Weighted clusters for the spin-1/2 Heisenberg model on a five-coordinated trigonal net, J = (0.8, 0.4, 1)

Spins 1/2 sit on an infinite five-coordinated trigonal net. Its 3D cell has six sites (A1 to A6), and A2(−1,0,0) is A2 shifted by (−1,0,0) cells. Each cell's 15 bonds form three symmetry classes:
class 1, J₁ = 0.8: A1–A2(−1,0,0), A1–A3, A2–A5, A3–A4, A4–A6(−1,0,0), A5–A6 (making hexagons)
class 2, J₂ = 0.4: A1–A6(0,1,0), A2–A4(0,0,1), A3–A5(−1,−1,1) (making dimers)
class 3, J₃ = 1: A1–A2, A1–A3(0,1,0), A2–A5(0,0,1), A3–A4(0,0,1), A4–A6, A5–A6(0,1,0) (making hexagons)
H = Σ J Sᵢ·Sⱼ counts each bond once, with ħ = 1. Bound the ground-state energy per site, e.

Bounds are rounded outwards (lower ones down, upper ones up). Unless stated otherwise, gaps and percentages come from the printed numbers.

Let c₁, c₂, c₃ be the means of ⟨S·S⟩ over each class. Then e = 0.8 c₁ + 0.2 c₂ + c₃. Adding angular momenta shows 2c₁ + 2c₃ ≥ −3/2 on a four-arm star (A1, A2, A3, A2(−1,0,0), A3(0,1,0)) and c₁ + c₂ + 2c₃ ≥ −3/2 on a four-arm star (A1, A2, A3, A3(0,1,0), A6(0,1,0)). Multiplying by 0.3 and 0.2 and summing gives e ≥ −0.7500.

Any state bounds e from above. These repeat a unit along the given cell vectors, perhaps with commuting or disjoint gates on top, so that interval arithmetic can evaluate them on the infinite lattice.
optimized unit | repeated by | e ≤
six unentangled spins | (1,0,0) (0,1,0) (0,0,1) | −0.5 + 10⁻⁶
six spins with 15 commuting gates exp(−iθSᶻSᶻ), one a bond, in local axes | (1,0,0) (0,1,0) (0,0,1) | −0.6199
one 12-site cluster | (1,1,−2) (1,0,0) (0,1,0) | −0.5894
one 12-site cluster joined by three 4-site gates | (1,1,−1) (1,0,0) (0,1,1) | −0.6188

For Anderson's cluster bound, spread one cell's total couplings, 4.8 for c₁, 1.2 for c₂ and 6 for c₃, over the matching terms in a cluster, to make an operator W. Averaged over its symmetry copies, ⟨W⟩ = 6e in the ground state, so e ≥ λ/6 for its lowest eigenvalue λ. The weights can be tuned, and other terms added with weights that cancel over equivalent places, since neither changes that average. These are six of 49 clusters tried with tuned weights, each the best trade-off of bound and simplicity in its size range, except III, picked as a weaker contrast:
I, A1 with its five neighbours: A1, A6(0,1,0), A2, A3(0,1,0), A3, A2(−1,0,0)
II, A1 with its five neighbours and two further sites: A1, A6(0,1,0), A2, A3(0,1,0), A3, A2(−1,0,0), A4(0,0,1), A5(−1,0,1)
III, a hexagon with four of its 14 neighbours: A1, A2, A5, A6, A4, A3, A1(0,−1,0), A2(0,0,−1), A4(0,0,1), A6(0,1,0)
IV, A1 with its five neighbours and five further sites: A1, A6(0,1,0), A2, A3(0,1,0), A5(0,0,1), A4(0,1,1), A6(0,1,1), A3, A2(−1,0,0), A4(0,0,1), A5(−1,0,1)
V, A1 with its five neighbours and seven further sites: A1, A6(0,1,0), A2, A3(0,1,0), A5(0,0,1), A4(0,1,1), A6(0,1,1), A3, A2(−1,0,0), A4(0,0,1), A5(−1,0,1), A5, A4(0,1,0)
VI, a class-2 bond with its eight neighbours and six further sites: A1, A6(0,1,0), A2, A5, A3(0,1,0), A4(0,1,0), A4(0,0,1), A2(0,1,−1), A5(−1,0,1), A3(1,1,−1), A6(−1,0,1), A1(1,1,−1), A3, A2(−1,0,0), A5(0,1,0), A4(1,1,0)

The table has certified lower bounds on e, with the number of free weights in brackets. The gap is from a row's best bound to the best trial state's energy, relative to that energy's magnitude, 0.6199.
cluster | sites | bonds by class | equal weights | tuned weights | added pair terms | added four-site terms | gap | seconds
I | 6 | 2+1+2 | −0.7170 | none free | −0.7133 (1) | none free | 15% | <0.1
II | 8 | 2+3+4 | −0.8039 | −0.7134 (2) | −0.7114 (5) | none free | 15% | 0.1
III | 10 | 4+4+6 | −0.7630 | −0.7511 (1) | −0.7448 (2) | none free | 20% | 0.1
IV | 11 | 2+3+8 | −0.8188 | −0.7110 (4) | −0.7031 (15) | −0.7029 (110) | 13% | 31
V | 13 | 4+3+10 | −0.8049 | −0.7071 (6) | −0.6948 (24) | not run | 12% | 3
VI | 16 | 10+5+8 | −0.7986 | −0.7079 (4) | −0.6918 (13) | not run | 12% | 24
On VI, tuned weights close 51% of the gap from −0.7986 and added pair terms 9.0%. The 8 sites of II beat the 10 of III by 0.0334.

Number the sites of V from 1 to 13. Each row's terms share its weight evenly.
for | terms | equal weight | mean in a ground state of that W | tuned weight
c₁ | 1–8, 1–9 | 2.4 | −0.412 | 4.3
c₁ | 3–12, 4–13 | 2.4 | −0.553 | 0.5
c₂ | 1–2 | 0.4 | −0.255 | 1.2
c₂ | 3–10, 4–11 | 0.8 | −0.248 | 0
c₃ | 1–3, 1–4 | 1.2 | −0.209 | 4.9
c₃ | 2–12, 2–13 | 1.2 | −0.366 | 0.1
c₃ | 3–5, 4–6 | 1.2 | −0.269 | 0.6
c₃ | 5–7, 6–7 | 1.2 | −0.482 | 0.1
c₃ | 8–10, 9–11 | 1.2 | −0.516 | 0.3
Equal weights let c₃ be −0.516 on 8–10 but −0.209 on the equivalent 1–3. Tuning gives these two terms the weights 0.15 and 2.5, and both means become −0.372 in a mixture of the tuned W's lowest states. For total Sᶻ = 1/2, 3/2, 5/2, 7/2, 9/2, W's lowest levels are −4.2436, −4.2005, −4.0880, −3.9130, −3.6621, and no other sector goes below the least of them. With these rounded weights, interval Cholesky factorization proves W ≥ −4.2437, so e ≥ −0.7073. The table's −0.7071 comes from a separate certificate, with the weights tuned to seven decimals.

That optimum still tells apart operators that the lattice makes equivalent. Added terms equalize the sets (a), (b) and (c) in turn, each the best of up to four tried, using nine of the 18 further free weights.
set | added terms | mean just before its turn | weight
(a) | S·S on 1–10, 1–11 | 0.207 | −0.861
(a) | S·S on 1–12, 1–13 | 0.222 | −2.199
(a) | S·S on 2–3, 2–4 | 0.237 | 0.779
(a) | S·S on 3–8, 4–9 | 0.240 | 2.054
(a) | S·S on 5–10, 6–11 | 0.238 | 0.227
(b) | S·S on 1–5, 1–6 | 0.204 | −1.519
(b) | S·S on 3–4 | 0.229 | 0.691
(b) | S·S on 3–7, 4–7 | 0.222 | 0.177
(b) | S·S on 5–6 | 0.231 | 0.165
(b) | S·S on 12–13 | 0.242 | 0.486
(c) | S·S on 5–9, 6–8 | −0.318 | −0.092
(c) | S·S on 7–12, 7–13 | −0.269 | 0.092
The nine earlier weights are now 4.793, 0.007, 1.084, 0.116, 5.525, 0.185, 0.053, 0.06, 0.177. With this rounding, W ≥ −4.1783, so e ≥ −0.6964, a gain of 0.0109. With unrounded weights, the three steps bring 54%, 43% and 4% of the gain (101% in all, owing to rounding). The table's −0.6948 comes from a separate certificate, with all 24 free weights tuned to seven decimals.

The best lower bound is the table's entry for VI with added pair terms, whose certificate isn't printed. So −0.6918 ≤ e ≤ −0.6199, which is 0.1199 to 0.1918 below the unentangled state's −0.5. Quantum Monte Carlo on 1296 sites at temperature 1/40 gives an uncertified −0.6344 ± 0.0002, 80% of the way from the lower bound to the upper.
uncertified mean | optimum of cluster VI | best trial state | difference × coefficient in e
c₁ | −0.3246 | −0.2947 | 0.0239
c₂ | −0.2411 | −0.2357 | 0.0011
c₃ | −0.3839 | −0.3371 | 0.0468
The last column adds up to 0.0718, which differs from cluster VI's gap of 0.0719 owing to rounding.

Retuning cluster V, without added terms, at other values of J₂ gives these bounds, beside its uncertified means:
J₂ | e ≥ | c₁ | c₂ | c₃
−0.2 | −0.6463 | −0.35 | −0.15 | −0.38
0 | −0.6629 | −0.35 | −0.18 | −0.38
0.2 | −0.6832 | −0.36 | −0.22 | −0.38
0.6 | −0.7346 | −0.35 | −0.29 | −0.37
0.8 | −0.7656 | −0.35 | −0.33 | −0.36
1.2 | −0.8376 | −0.33 | −0.39 | −0.34
Used as a trial state at another J₂, the original ground state has energy e + (0.5 c₂)(J₂ − 0.4), which can't be below that row's bound. Since e ≤ −0.6199, J₂ = 1.2 gives c₂ ≥ (−0.8376 + 0.6199)/0.4 ≥ −0.545 and J₂ = −0.2 gives c₂ ≤ (−0.6463 + 0.6199)/(−0.3) ≤ 0.088.